The spin of five strongly repelling electrons on a pentagonal pyramid

The six sites have one orbital each, and the 10 bonds are 1–2–3–4–5–6, 1–5, 1–6, 2–6, 3–6 and 4–6. The Hamiltonian is H = −t Σ hᵢⱼ + U Σ nᵢ↑nᵢ↓, where hᵢⱼ = Σσ (c†ᵢσ cⱼσ + h.c.) hops along a bond. Here t = 1, so energies are in units of t.

This finite Hubbard model holds five electrons, and E(S) is its lowest energy with total spin S. Which spin does the ground state have at large U, and from which U on can that be proved?

Each U that suffices for the proof is rounded up, as are bounds marked ≤. Ratios come from the printed numbers.

The one-electron levels are −3.44949, −0.61803 (twice), 1.44949 and 1.61803 (twice). The fully polarized state fills the lowest five, for an energy of −1.6180 at any U. There is one hole, and the product of the matrix elements −t is negative around the loop through sites 1, 2 and 6, so Nagaoka's sign condition fails. Let T be the hopping, P project on states with no doubly occupied site, and Q = 1 − P. At U = ∞ only PTP is left.

S | multiplets in P | in Q | lowest of T | lowest of PTP
1/2 | 30 | 180 | −8.7531 | −2.7939
3/2 | 24 | 60 | −6.6856 | −2.5020
5/2 | 6 | 0 | −1.6180 | −1.6180

The doublet wins at U = ∞, and since that state feels no repulsion, its energy E* ≈ −2.7939 is an upper bound at every U. For another spin, let γ be the height of PTP above E*, and κ the depth of T below E*, so that Q(H − E*)Q ≥ U − κ. With B = QTP, the Schur complement shows that this spin lies above E* once U > κ + ‖B(PTP − E*)⁻¹B†‖, and more crudely once U > κ + ‖B‖²/γ. For S = 3/2 the crude value is about 3.8917 + 14.538/0.2919. Keeping all of QHQ gives the exact U at which the spin passes E*. Each value is rounded up and verified (0.01 s in all), and covers every larger U. S = 5/2 has no states in Q, and stays above E*.

S | κ | γ | ‖B‖² | U that suffices: crude | with the resolvent | with all of QHQ
3/2 | 3.8917 | 0.2919 | 14.538 | 53.7 | 52.9 | 47.5

So the ground state is a doublet for every U ≥ 47.5. The crude test asks for 1.13 times that, and the resolvent for 1.11 times. The doublet's own energy is lower at finite U, and an upper bound found at one U holds for all smaller U. Using it in place of E* extends the proof a step at a time.

from U | E(1/2) ≤ | first other spin to reach it | proved down to U
47.5 | −3.1966 | 3/2 | 19
19 | −3.7547 | 3/2 | 9.59
9.59 | −4.5303 | 3/2 | 4.82
4.82 | −5.6315 | 3/2 | 1.65
1.65 | −7.3085 | none | 0

Together these prove S = 1/2 for all U ≥ 0. Uncertified values of E(S) − E*, for the spins that depend on U, are:

U | S = 1/2 | S = 3/2
1 | −5.031 | −3.208
2 | −4.265 | −2.678
5 | −2.774 | −1.692
10 | −1.679 | −0.919
20 | −0.917 | −0.371
50 | −0.383 | 0.014
100 | −0.194 | 0.151

Other electron numbers N < 6 go the same way.

N | E* | other S | κ | γ | ‖B‖² | U with the resolvent | with all of QHQ
2 | −5.4641 (S = 0) | 1 | −1.3966 | 1.3966 | 0.00 | 0 | 0
3 | −5.1698 (S = 1/2) | 3/2 | −0.4843 | 0.4843 | 0.00 | 0 | 0
4 | −4.6535 (S = 1) | 0 | 3.4815 | 0.4777 | 20.22 | 40 | 33.7
4 | the same | 2 | −1.4174 | 1.4174 | 0.00 | 0 | 0